Borromean windows of AAAAAA and its parts, in Gaussian wells

Particles move in the three-dimensional continuum at zero total momentum, with H = Σkᵢpᵢ² + gΣxᵢⱼ v(rᵢⱼ), p = −i∇ and v(r) = −exp(−r²). Here k = ħ²/2m is 1/2 for A, and x is 1 for AA. Like particles are bosons. For AAA, AAAA, AAAAA and AAAAAA, numbered as written, bound the critical g above which H has negative spectrum. Which can be bound while none of their parts is?

Bounds are rounded outwards (lower ones down, upper ones up), which can only narrow a proved window. The table's ratios come from the printed bounds, and are also rounded outwards.

Counting nodes at zero energy shows that p² + gv first binds at g₀ ∈ [2.684, 2.6841]. So a pair binds at g₀(kᵢ + kⱼ)/x, which is in [2.684, 2.685] for AA.
If the kinetic energy T is at least Σaᵢⱼpᵢⱼ², with each pᵢⱼ conjugate to rᵢⱼ, then H ≥ 0 for g ≤ g₀ min(a/x). The naive shares (kᵢ + kⱼ)/(number of bodies − 1) drop each pair's overall motion, and Hall and Post's (kᵢ + kⱼ)(mᵢ + mⱼ)/Σm do not. Shares and their equations are exact rationals, used unrounded, and decimals of a/x are rounded down. In the other direction, a trial state has negative energy above g = ⟨T⟩/⟨−Σxv⟩.

AAA. For AA, the naive a/x = 1/2 gives 1.342, and Hall and Post's 2/3 gives 1.789. A Gaussian with ⟨r²⟩ ≈ 3.00 has ⟨T⟩ ≤ 1.501 and ⟨Σxv⟩ ≤ −0.5773, so its energy is negative from g = 2.601.

AAAA. For AA, the naive a/x = 1/3 gives 0.894, and Hall and Post's 1/2 gives 1.342. A Gaussian with ⟨r²⟩ ≈ 3.00 has ⟨T⟩ ≤ 2.251 and ⟨Σxv⟩ ≤ −1.154, so its energy is negative from g = 1.951.

AAAAA. For AA, the naive a/x = 1/4 gives 0.671, and Hall and Post's 2/5 gives 1.073. A Gaussian with ⟨r²⟩ ≈ 3.00 has ⟨T⟩ ≤ 3.001 and ⟨Σxv⟩ ≤ −1.924, so its energy is negative from g = 1.560.

AAAAAA. For AA, the naive a/x = 1/5 gives 0.536, and Hall and Post's 1/3 gives 0.894. A Gaussian with ⟨r²⟩ ≈ 3.00 has ⟨T⟩ ≤ 3.751 and ⟨Σxv⟩ ≤ −2.886, so its energy is negative from g = 1.300.

Sums of correlated Gaussians (their number and time in brackets) give upper bounds. The last column is the critical g relative to the g at which one of the cluster's pairs first binds, so it is at most 1.
cluster | critical g ≥ | ≤, small basis | ≤, large basis | ratio
AAA | 1.789 | 2.133 (8, 0.3 s) | 2.131 (32, 3.5 s) | [0.666, 0.794]
AAAA | 1.342 | 1.696 (6, 1.1 s) | 1.694 (28, 21 s) | [0.499, 0.632]
AAAAA | 1.073 | 1.396 (5, 7.4 s) | 1.394 (12, 36 s) | [0.399, 0.520]
AAAAAA | 0.894 | 1.184 (4, 71 s) | 1.182 (7, 167 s) | [0.332, 0.441]
AAA is bound with no bound part for 2.131 < g ≤ 2.684. AAAA is bound with no bound part for 1.694 < g ≤ 1.789. AAAAA has negative spectrum before any pair does, but AAAA is only excluded up to 1.342, so which of them binds first is undecided. AAAAAA has negative spectrum before any pair does, but AAAAA is only excluded up to 1.073, so which of them binds first is undecided.